Grand potential of free fermions on a three-dimensional net with coordination 3 and 5 at T = 1/4

The infinite net has sites A, B, C and D in each cell (r₁,r₂,r₃). The bonds are A–B, A–B(0,1,0), A–D(0,0,−1), B–C, C–C(1,0,0), C–D, C–D(0,−1,0), D–D(1,0,0) and their translates, where a bare letter means cell 0. Spinless fermions hop with the one-particle matrix h, whose elements are −1 on every bond, with site energies 2 on A, B and 0 on C, D measured from the chemical potential. With Boltzmann's constant 1, bound W = 1/2 − T ln 2 − Ω, where Ω is the grand potential per site.

Bounds are rounded outwards (lower ones down, upper ones up), and the gaps between them come from the printed numbers.

Over h's eigenvalues ε, Ω = ⟨ε⟩/2 − T⟨ln 2cosh(ε/2T)⟩. So W is the mean of g(x) = (1/4) ln cosh(2√x) over the spectrum of x = h². As a sum of T ln(1 + x/ν²) over Matsubara frequencies ν, g has derivatives of alternating sign. The largest absolute row sum of h is 5, so x ≤ 25.

Summing the squares in a row of hᵏ gives the diagonal of h²ᵏ.
At A and B, h²: 2² + 3×1² = 7; h⁴: 7² + 2×4² + 2² + 8×1² = 93; h⁶: 24² + 2×17² + 11² + 2×6² + 2×4² + 11×2² + 14×1² = 1437; h⁸: 93² + 2×68² + 3×32² + 2×22² + 2×18² + 2×17² + 5×8² + 20×4² + 4×3² + 20×2² + 14×1² = 23933.
At C and D, h²: 5×1² = 5; h⁴: 5² + 5×2² + 10×1² = 55; h⁶: 5×11² + 2×4² + 8×3² + 12×2² + 14×1² = 771; h⁸: 55² + 32² + 4×30² + 2×22² + 2×20² + 2×19² + 2×18² + 2×17² + 3×8² + 4×6² + 30×4² + 4×3² + 16×2² + 14×1² = 12295.

For k = 0, 1, …, the moments mₖ = ⟨xᵏ⟩ begin 1, 6, 74, 1104, 18114, 315996, 5766020, 109044004. The means of (25 − x)xᵏ begin 19, 76, 746, 9486, 136854, 2133880.

A Gauss, Radau or Lobatto rule replaces the spectrum by a few weighted nodes with the same moments up to order K, fixing none, one or both ends of x's range as nodes. The others are the roots of a polynomial that is orthogonal under the weight which vanishes at those ends. The rule integrates a Hermite interpolant of g, whose remainder has one sign, so rules with a node at 0 give lower bounds and the others upper bounds.
K = 1: Lobatto gives (19/25) g(0) + (6/25) g(25), so W ≥ 0.558.
   Gauss gives g(6), so W ≤ 1.052.
K = 2: Radau gives (19/37) g(0) + (18/37) g(37/3), so W ≥ 0.769.
   Radau gives (19/21) g(4) + (2/21) g(25) ≈ 0.748 + 0.222, so W ≤ 0.970.
K = 3: Lobatto gives 0.450295 g(0) + 0.509913 g(373/38) + 0.0397920 g(25) ≈ 0 + 0.710 + 0.093, so W ≥ 0.803.
   Gauss, from the roots of 19x² − 330x + 574, gives 0.69962 g(1.9607) + 0.30038 g(15.408) ≈ 0.3692 + 0.5375, so W ≤ 0.907.
K = 4: Radau, from the roots of 287x² − 6747x + 30405, gives 0.36708 g(0) + 0.44326 g(6.078) + 0.18966 g(17.431) ≈ 0 + 0.4696 + 0.3631, so W ≥ 0.832.
   Radau, from the roots of 4199x² − 61769x + 82210, gives 0.6346 g(1.480) + 0.3462 g(13.23) + 0.01920 g(25) ≈ 0.277 + 0.570 + 0.045, so W ≤ 0.892.
K = 5: Lobatto, from the roots of 41105x² − 831087x + 3027222, gives 0.3306 g(0) + 0.4157 g(4.766) + 0.24342 g(15.453) + 0.01029 g(25) ≈ 0 + 0.3817 + 0.4363 + 0.0239, so W ≥ 0.841.
   Gauss, from the roots of 11161x³ − 330000x² + 2356845x − 2042814, gives 0.549678 g(1.00278) + 0.33124 g(9.6499) + 0.1191 g(18.91) ≈ 0.1824 + 0.4571 + 0.2383, so W ≤ 0.878.

Gaps are relative to the last row's midpoint, W ≈ 0.862, and some odd K are skipped.
K | W ≥ | W ≤ | gap/W
6 | 0.849 | 0.873 | 2.8%
7 | 0.853 | 0.869 | 1.9%
8 | 0.8569 | 0.8665 | 1.1%
10 | 0.8597 | 0.8639 | 0.49%
12 | 0.8608 | 0.8628 | 0.23%
14 | 0.86136 | 0.86226 | 0.10%
These rules and 14 exact moments took 0.5 s. The high-temperature series begins 3 − 74/3 + 5888/15 − 821168/105 ≈ −7450, with growing terms. At K = 8, knowing only x ≤ 50 gives W ≤ 0.8678, and having no ceiling W ≤ 0.8685, which multiply the gap by 1.1 and 1.2.

Now reverse the hopping's sign on the bond C–D and its translates.
At A and B, h²: 2² + 3×1² = 7; h⁴: 7² + 2×4² + 2² + 8×1² = 93; h⁶: 24² + 2×17² + 11² + 2×6² + 2×4² + 8×2² + 14×1² = 1425.
At C and D, h²: 5×1² = 5; h⁴: 5² + 5×2² + 10×1² = 55; h⁶: 5×11² + 2×4² + 8×3² + 9×2² + 14×1² = 759.
The moments become 1, 6, 74, 1092, 17346, 286596, …, first differing at m₃. With the same K for both models, it takes K = 11 to prove that this lowers Ω, by W ≥ 0.8636 against the old bound, W ≤ 0.8632.